3-state Potts model on the close-packed bilayer, with J₁, J₁′ and J₃′

The infinite close-packed bilayer consists of the integer points (x, y, z) with z = 0 or 1 and x − y ≡ z mod 3, with metric R² = x² + xy + y² + 2z². Each site has one of 3 colours s, and H = Σ J δ(sᵢ, sⱼ), counting each pair once, with couplings labelled by symmetry class.

class | R² | example | pairs per site
1 | 3 | (0,0,0) to (1,1,0), Δz = 0 | 3
1′ | 3 | (0,0,0) to (1,0,1), Δz = ±1 | 3/2
3′ | 9 | (0,0,0) to (2,1,1), Δz = ±1 | 3

Bound the ground-state energy per site, E₀, for (J₁, J₁′, J₃′) = (5, −5, −3), (3, 2, 1) and (3, −3, 1).

With spatial averages P = ⟨δ(sᵢ, sⱼ)⟩, the energy per site is E = 3J₁P₁ + (3/2)J₁′P₁′ + 3J₃′P₃′. An inequality that holds in every state of a small cluster can be averaged over all the cluster's symmetry images. That makes it a linear constraint on these moments in any configuration, periodic or not. Below, a, b, c, … are the values on a cluster's sites, in order, and brackets give the classes of their pairs. Each step adds a constraint that the last optimum violates, and minimizes E again. The steps were picked from a wider search, with the final certificate known.

For (5, −5, −3), E = 15P₁ − (15/2)P₁′ − 9P₃′. Term by term, E ≥ −33/2 at the moments (P₁, P₁′, P₃′) = (0, 1, 1).
On the triangle a (0,0,0), b (−1,2,0), c (2,1,1) [ab in class 1; ac, bc in 3′], weights 1, 1, −1 give ⟨Σ N²⟩ = 3 + 2P₁ − 4P₃′ ≥ 1, or L₁ = 1 + P₁ − 2P₃′ ≥ 0. Here N is the total weight of the sites of one colour, and 3 integers with a given sum have the least Σ N² when as equal as possible. It was −1 at the last optimum; now linear programming gives E ≥ −12 at (0, 1, 1/2).
On the equilateral triangle a (0,0,0), b (1,1,0), c (1,0,1) [ab in 1; ac, bc in 1′], weights 1, 1, −1 give ⟨Σ N²⟩ = 3 + 2P₁ − 4P₁′ ≥ 1, or L₂ = 1 + P₁ − 2P₁′ ≥ 0. It was −1; now E ≥ −33/4 at (0, 1/2, 1/2).
On the tetrahedron a (0,0,0), b (1,1,0), c (−1,2,0), d (0,−1,1) [ab, ac, bc in 1; ad in 1′; bd, cd in 3′], weights 1, 1, 1, −1 give ⟨Σ N²⟩ = 4 + 6P₁ − 2P₁′ − 4P₃′ ≥ 1+1, or L₃ = 1 + 3P₁ − P₁′ − 2P₃′ ≥ 0. It was −1/2; now E ≥ −6 at (0, 1/2, 1/4).
The certificate is E + 6 = (3/2)L₂ + (9/2)L₃, in which no term is negative. From above, a search of periodic cells suggests colour 1 where x + y + z ≡ 0 mod 2; otherwise colour 2 (4-site cell). Per cell 4 of 12, 4 of 6 and 8 of 12 pairs are alike, and the moments are (1/3, 2/3, 2/3), so E₀ = −6.
Relative to the ordering energy (a uniformly random configuration’s energy minus this one’s), −1/2 + 6 = 11/2, the gap went 191%, 109%, 41%, 0, and dropping one constraint reopens it to 27% (L₂) or 41% (L₃). The simpler choice of colour 1 everywhere has moments (1, 1, 1), so the certificate's nonzero term is L₃ = 1, and it lies (9/2)·1 = 9/2 above the lower bound.

For (3, 2, 1), E = 9P₁ + 3P₁′ + 3P₃′. With L₁ to L₃, E ≥ 0 at (0, 0, 0).
On the sites of L₃, unit weights give ⟨Σ N²⟩ = 4 + 6P₁ + 2P₁′ + 4P₃′ ≥ 4+1+1, or L₄ = −1 + 3P₁ + P₁′ + 2P₃′ ≥ 0. It was −1; now E ≥ 3/2 at (0, 0, 1/2).
On the regular tetrahedron a (2,−1,0), b (0,0,0), c (1,1,0), d (1,0,1) [ab, ac, bc in 1; ad, bd, cd in 1′], unit weights give ⟨Σ N²⟩ = 4 + 6P₁ + 6P₁′ ≥ 4+1+1, or L₅ = −1 + 3P₁ + 3P₁′ ≥ 0. It was −1; now E ≥ 2 at (0, 1/3, 1/3).
The certificate is E − 2 = (3/2)L₄ + (1/2)L₅ + 3P₁. Take colour 1 where y ≡ 0 mod 3; colour 2 for 2; otherwise colour 3 (6-site cell). Per cell 0 of 18, 3 of 9 and 6 of 18 pairs are alike, which matches the optimum, so E₀ = 2.
Relative to the ordering energy, 5 − 2 = 3, the gap went 67%, 17%, 0, and dropping one constraint reopens it to 33% (L₄) or 17% (L₅). For general couplings the multipliers are 3J₃′/2 on L₄, (J₁′ − J₃′)/2 on L₅ and (6J₁ − 3J₁′ − 6J₃′)/2 on P₁. Varying J₁′ alone, the proof holds for 1 ≤ J₁′ ≤ 4. Above 4 the structure is beaten by colour 1 at (0,0,0), (0,2,1); colour 2 at (3,0,0), (1,1,0), (1,3,1); otherwise colour 3, with periods (2,2,0), (−2,4,0) (8-site cell), with moments (1/6, 1/6, 1/6).

For (3, −3, 1), E = 9P₁ − (9/2)P₁′ + 3P₃′. With L₁ to L₅, E ≥ −3/2 at (0, 1/2, 1/4).
On the sites of L₅, weights 1, 1, 1, −1 give ⟨Σ N²⟩ = 4 + 6P₁ − 6P₁′ ≥ 1+1, or L₆ = 1 + 3P₁ − 3P₁′ ≥ 0. It was −1/2; now E ≥ −3/4 at (1/6, 1/2, 0).
On a (1,−2,0), b (2,−1,0), c (0,0,0), d (3,0,0), e (1,1,0), f (−1,2,0), g (1,0,1), k (−1,1,1), l (0,2,1), with [ab] for δ(a, b), add these lines, whose means follow the arrows:
  6[kl] + 3([bc] + [be] + [ce]) + 2([ab] + [ac] + [bd] + [de] + [gk] + [gl]) → 27P₁
  [bg] − ([cg] + [eg]) − 4([fk] + [fl]) → −9P₁′
  6([bk] + [bl]) + 2([ak] + [dl]) → 16P₃′
  2([ae] + [cd]) − 4[bf] → 0, in a further class 3, with R² = 9
Over 3⁹ states the least sum is 1, so L₇ = −1 + 27P₁ − 9P₁′ + 16P₃′ ≥ 0. It was −1; now E ≥ −9/14 at (2/21, 3/7, 1/7).
On the tetrahedron a (0,0,0), b (0,3,0), c (1,0,1), d (−1,1,1) [cd in 1; ac, ad in 1′; ab in 3; bc, bd in 3′], weights −1, 1, 1, 1 give ⟨Σ N²⟩ = 4 + 2P₁ − 4P₁′ + 4P₃′ − 2P₃ ≥ 1+1, or 1 + P₁ − 2P₁′ + 2P₃′ − P₃ ≥ 0. On a (2,−1,0), b (0,0,0), c (2,2,0), d (0,3,0), e (1,0,1) [ab, cd in 1; ae, be in 1′; ac, bd in 3; ce, de in 3′; ad, bc in a further class 4, with R² = 12], weights −1, −1, 1, 1, 1 give ⟨Σ N²⟩ = 5 + 4P₁ − 4P₁′ + 4P₃′ − 4P₃ − 4P₄ ≥ 1, or 1 + P₁ − P₁′ + P₃′ − P₃ − P₄ ≥ 0. On the centred hexagon a (2,−1,0), b (0,0,0), c (3,0,0), d (1,1,0), e (−1,2,0), f (2,2,0), g (0,3,0) [ab, ac, ad, bd, be, cd, cf, de, df, dg, eg, fg in 1; ae, af, bc, bg, cg, ef in 3; ag, bf, ce in 4], weights 1, 1, 1, 2, 1, 1, 1 give ⟨Σ N²⟩ = 10 + 36P₁ + 12P₃ + 6P₄ ≥ 9+9+4, or −2 + 6P₁ + 2P₃ + P₄ ≥ 0. Adding these three cancels P₃ and P₄ and leaves L₈ = 8P₁ − 3P₁′ + 3P₃′ ≥ 0. It was −2/21; now E ≥ −15/26 at (2/13, 19/39, 1/13).
The certificate is E + 15/26 = (33/52)L₆ + (3/52)L₇ + (9/13)L₈. Take colour 1 at (0,0,0), (3,0,0), (6,0,0), (1,4,0), (−2,0,1), (1,0,1), (4,0,1), (7,0,1); colour 2 at (1,−2,0), (1,1,0), (0,3,0), (3,3,0), (0,6,0), (1,7,0), (0,−1,1), (3,−1,1), (5,1,1), (0,2,1), (1,3,1), (1,6,1); otherwise colour 3, with periods (4,4,0), (−4,8,0) (32-site cell). Per cell 12 of 96, 22 of 48 and 12 of 96 pairs are alike, and the moments are (1/8, 11/24, 1/8), so −15/26 ≤ E₀ ≤ −9/16. The gap, (3/52)·(1/4) = 3/208, comes from L₇ = 1/4. The search did not close it.
Relative to the ordering energy, 5/2 + 9/16 = 49/16, the gap went 31%, 6.1%, 2.6%, 0.47%, and dropping one constraint widens it to 5.5% (L₆), 1.2% (L₇) or 2.6% (L₈). The simpler choice of colour 1 where y ≡ 0 mod 3; colour 2 for 2; otherwise colour 3 (6-site cell) has moments (0, 1/3, 1/3), so the certificate's nonzero term is L₇ = 4/3, and it lies (3/52)·(4/3) = 1/13 above the lower bound.

The searches whose results were kept took 0.6 s.